Blume–Capel model on the Lieb lattice, with J₁, J₂, J₃, J₃′ and D

The infinite Lieb lattice consists of the integer points (x, y) with no odd coordinate (type A) or one (type B), with metric R² = x² + y². Each site has a spin S = 0 or ±1, and H = Σ J SᵢSⱼ + Σ D Sᵢ², counting each pair once, with couplings labelled by symmetry class.

class | R² | example | pairs per site
1 | 1 | (0,0) to (1,0), A–B | 4/3
2 | 2 | (1,0) to (0,1), B–B | 4/3
3 | 4 | (0,0) to (2,0), A–A | 2/3
3′ | 4 | (−1,0) to (1,0), B–B, a site at its midpoint | 2/3

Bound the ground-state energy per site, E₀, for (J₁, J₂, J₃, J₃′, D) = (3, 1, 1, −1, 1), (12, 1, −4, 8, 9), (3, 1, 1, 2, 2) and (−12, 3, 7, 2, 3).

With spatial averages Q = ⟨S²⟩ and C = ⟨SᵢSⱼ⟩, the energy per site is E = (4/3)J₁C₁ + (4/3)J₂C₂ + (2/3)J₃C₃ + (2/3)J₃′C₃′ + (1/3)DQ_A + (2/3)DQ_B. An inequality that holds in every state of a small cluster can be averaged over all the cluster's symmetry images. That makes it a linear constraint on these moments in any configuration, periodic or not. Below, a, b, c, … are the values on a cluster's sites, in order, and brackets give the classes of their pairs. Each step adds a constraint that the last optimum violates, and minimizes E again. The steps were picked from a wider search, with the final certificate known.

For (3, 1, 1, −1, 1), E = (1/3)Q_A + (2/3)Q_B + 4C₁ + (4/3)C₂ + (2/3)C₃ − (2/3)C₃′. Term by term, E ≥ −20/3 at the moments (Q_A, Q_B, C₁, C₂, C₃, C₃′) = (0, 0, −1, −1, −1, 1).
On the pair a (−1,0), b (1,0) [types BB; in class 3′], the integer N = b−a has ⟨N⟩ = 0 and ⟨N²⟩ = 2Q_B − 2C₃′, so N(N−1) ≥ 0 gives L₁ = Q_B − C₃′ ≥ 0. It was −1 at the last optimum; now linear programming gives E ≥ −6 at (0, 0, −1, −1, −1, 0).
On (0,0), (1,0) [types AB; in class 1], a² + ab ≥ 0 in all 3² states, so L₂ = Q_A + C₁ ≥ 0. It was −1; now E ≥ −17/3 at (1, 0, −1, −1, −1, 0).
On the right triangle a (0,0), b (1,0), c (0,1) [types ABB; ab, ac in class 1; bc in 2], ab + ac + bc ≥ −1 in all 3³ states, so L₃ = 1 + 2C₁ + C₂ ≥ 0. It was −2; now E ≥ −3 at (1, 0, −1, 1, −1, 0).
On (0,0), (1,0), (2,0) [types ABA; ab, bc in 1; ac in 3], ab + ac + bc ≥ −1 in all 3³ states, so L₄ = 1 + 2C₁ + C₃ ≥ 0. It was −2; now E ≥ −2 at (0, 0, 0, −1, −1, 0).
On the sites of L₄, a² + c² + ab + 2ac + bc ≥ 0 in all 3³ states, so L₅ = Q_A + C₁ + C₃ ≥ 0. It was −1; now E ≥ −11/6 at (1/2, 0, −1/2, 0, 0, 0).
The certificate is E + 11/6 = (2/3)L₁ + (1/6)L₂ + (4/3)L₃ + (1/2)L₄ + (1/6)L₅, in which no term is negative. From above, a search of periodic cells suggests S = 0 at (0,0), (2,2); S = −1 at (2,0), (0,1), (1,2), (3,2), (0,3); otherwise S = +1, with periods (4,0), (0,4) (12-site 2×2 cell). Per cell SᵢSⱼ sums to −8 over 16, 0 over 16, 0 over 8 and 8 over 8 pairs, and the moments are (1/2, 1, −1/2, 0, 0, 1), so E₀ = −11/6.
Relative to the ordering energy (a uniformly random configuration’s energy minus this one’s), 2/3 + 11/6 = 5/2, the gap went 193%, 167%, 153%, 47%, 6.7%, 0, and dropping one constraint reopens it to 27% (L₁), 6.7% (L₂), 100% (L₃), 20% (L₄) or 6.7% (L₅). The simpler choice of S = +1 on type A and S = −1 on type B has moments (1, 1, −1, 1, 1, 1), so the certificate's nonzero term is L₅ = 1, and it lies (1/6)·1 = 1/6 above the lower bound.

For (12, 1, −4, 8, 9), E = 3Q_A + 6Q_B + 16C₁ + (4/3)C₂ − (8/3)C₃ + (16/3)C₃′. With L₁ to L₅, E ≥ −59/3 at (1, 0, −1, 1, 1, −1).
On the sites of L₂, b² + ab ≥ 0 in all 3² states, so L₆ = Q_B + C₁ ≥ 0. It was −1; now E ≥ −41/3 at (1, 1, −1, 1, 1, −1).
On (−1,0), (0,0), (1,0) [types BAB; ab, bc in 1; ac in 3′], a² + 2b² + c² + 3ab + 2ac + 3bc ≥ 0 in all 3³ states, so L₇ = Q_A + Q_B + 3C₁ + C₃′ ≥ 0. It was −2; now E ≥ −19/3 at (1, 0, 0, −1, 1, −1).
On (1,0), (0,1) [types BB; in class 2], a² + b² + 2ab ≥ 0 in all 3² states, so L₈ = Q_B + C₂ ≥ 0. It was −1; now E ≥ −27/5 at (1, 3/5, −1/5, −3/5, 1, −1).
On the sites of L₁, a² + b² + 2ab ≥ 0 in all 3² states, so L₉ = Q_B + C₃′ ≥ 0. It was −2/5; now E ≥ −47/9 at (1, 1/3, −1/3, −1/3, 1, −1/3).
On the sites of L₇, a² + c² + ab + 2ac + bc ≥ 0 in all 3³ states, so L₁₀ = Q_B + C₁ + C₃′ ≥ 0. It was −1/3; now E ≥ −14/3 at (1, 1/2, −1/2, 0, 1, 0).
On a (−1,0), b (0,0), c (1,0), d (0,1) [types BABB; ab, bc, bd in 1; ad, cd in 2; ac in 3′], a² + b² + c² + 2ab + 2ac + ad + 2bc + bd + cd ≥ 0 in all 3⁴ states, so L₁₁ = Q_A + 2Q_B + 5C₁ + 2C₂ + 2C₃′ ≥ 0. It was −1/2; now E ≥ −13/3 at (1, 1/2, −1/2, 1/4, 1, 0).
The certificate is E + 13/3 = (2/3)L₆ + 4L₇ + (2/3)L₁₁ + (5/3)(1 − Q_A) + (8/3)(1 − C₃). Take S = −1 where x + y ≡ 1 mod 4; S = +1 for 0, 2; otherwise S = 0 (6-site √2×√2 cell). Per cell SᵢSⱼ sums to −4 over 8, 2 over 8, 4 over 4 and 0 over 4 pairs, which matches the optimum, so E₀ = −13/3.
Relative to the ordering energy, 6 + 13/3 = 31/3, the gap went 148%, 90%, 19%, 10%, 8.6%, 3.2%, 0, and dropping one constraint reopens it to 1.6% (L₆), 39% (L₇) or 3.2% (L₁₁). For general couplings the multipliers are (2D − 2J₃′)/3 on L₆, (2J₁ − 3J₂ − D)/3 on L₇, (2J₃′ + D − 2J₁ − J₂)/3 on L₁₀, 2J₂/3 on L₁₁, (2J₁ − J₂ − 2D)/3 on (1 − Q_A) and −2J₃/3 on (1 − C₃). Varying J₂ alone, the proof holds for 0 ≤ J₂ ≤ 1.

For (3, 1, 1, 2, 2), E = (2/3)Q_A + (4/3)Q_B + 4C₁ + (4/3)C₂ + (2/3)C₃ + (4/3)C₃′. With L₁ to L₁₁, E ≥ −2/3 at (1, 1/2, 0, −1/2, −1, −1/2).
On the centred square a (0,−1), b (−1,0), c (0,0), d (1,0), e (0,1) [types BBABB], add these lines, whose means follow the arrows:
  2c² → 2Q_A
  a² + b² + d² + e² → 4Q_B
  3(ac + bc + cd + ce) → 12C₁
  2(ab + ad + be + de) → 8C₂
  2(ae + bd) → 4C₃′
Over 3⁵ states the least sum is 0, so L₁₂ = Q_A + 2Q_B + 6C₁ + 4C₂ + 2C₃′ ≥ 0. It was −1; now E ≥ −4/9 at (2/3, 1/3, −1/3, 1/6, −1/3, 0).
The certificate is E + 4/9 = (4/9)L₄ + (2/9)L₅ + (1/9)L₇ + (5/9)L₁₀ + (1/3)L₁₂. Take S = −1 where x − y ≡ 0 mod 3; S = +1 for 2; otherwise S = 0 (9-site cell). Per cell SᵢSⱼ sums to −4 over 12, 2 over 12, −2 over 6 and −2 over 6 pairs, and the moments are (2/3, 2/3, −1/3, 1/6, −1/3, −1/3), so E₀ = −4/9.
Relative to the ordering energy, 4/3 + 4/9 = 16/9, the gap went 13%, 0, and dropping one constraint reopens it to 13% (L₄), 13% (L₅), 5.0% (L₁₀) or 13% (L₁₂). Dropping just L₇ costs nothing. The simpler choice of S = −1 where 2x + y ≡ 0 mod 4; S = +1 for 2; otherwise S = 0 (6-site cell) has moments (1, 1/2, −1/2, 0, 0, 1/2), so the certificate's nonzero terms are L₅ = 1/2, L₇ = 1/2 and L₁₀ = 1/2, and it lies (2/9)·(1/2) + (1/9)·(1/2) + (5/9)·(1/2) = 4/9 above the lower bound.

For (−12, 3, 7, 2, 3), E = Q_A + 2Q_B − 16C₁ + 4C₂ + (14/3)C₃ + (4/3)C₃′. With L₁ to L₁₂, E ≥ −24 at (0, 1, 1, −1, −1, −1).
On (0,0), (2,0) [types AA; in class 3], a² + b² + 2ab ≥ 0 in all 3² states, so L₁₃ = Q_A + C₃ ≥ 0. It was −1; now E ≥ −23 at (1, 1, 1, −1, −1, −1).
On the sites of L₄, a² + 2b² + c² − 3ab + 2ac − 3bc ≥ 0 in all 3³ states, so L₁₄ = Q_A + Q_B − 3C₁ + C₃ ≥ 0. It was −2; now E ≥ −41/3 at (1, 1, 1, −1, 1, −1).
On the sites of L₃, −ab − ac + bc ≥ −1 in all 3³ states, so L₁₅ = 1 − 2C₁ + C₂ ≥ 0. It was −2; now E ≥ −29/3 at (1, 1, 1/3, −1/3, −1, −1).
On the sites of L₄, −ab + ac − bc ≥ −1 in all 3³ states, so L₁₆ = 1 − 2C₁ + C₃ ≥ 0. It was −2/3; now E ≥ −22/3 at (1/2, 3/4, 1/4, −1/2, −1/2, −3/4).
On the sites of L₁₂, add:
  2c² → 2Q_A
  a² + b² + d² + e² → 4Q_B
  −3(ac + bc + cd + ce) → −12C₁
  2(ab + ad + be + de) → 8C₂
  2(ae + bd) → 4C₃′
Over 3⁵ states the least sum is 0, so L₁₇ = Q_A + 2Q_B − 6C₁ + 4C₂ + 2C₃′ ≥ 0. It was −3; now E ≥ −16/3 at (1/2, 3/4, 1/4, −1/2, −1/2, 3/4).
The certificate is E + 16/3 = (2/9)L₁ + (2/9)L₁₄ + (8/9)L₁₅ + (40/9)L₁₆ + (7/9)L₁₇. Take S = −1 where y ≡ 0 mod 4; S = +1 for 2; otherwise S = 0 (6-site cell). Per cell SᵢSⱼ sums to 4 over 8, 0 over 8, 0 over 4 and 2 over 4 pairs, and the moments are (1, 1/2, 1/2, 0, 0, 1/2), so E₀ = −16/3.
Relative to the ordering energy, 2 + 16/3 = 22/3, the gap went 255%, 241%, 114%, 59%, 27%, 0, and dropping one constraint reopens it to 1.5% (L₁), 4.5% (L₁₄), 9.1% (L₁₅), 38% (L₁₆) or 27% (L₁₇). The simpler choice of S = +1 everywhere has moments (1, 1, 1, 1, 1, 1), so the certificate's nonzero term is L₁₇ = 3, and it lies (7/9)·3 = 7/3 above the lower bound.

The searches whose results were kept took 0.1 s.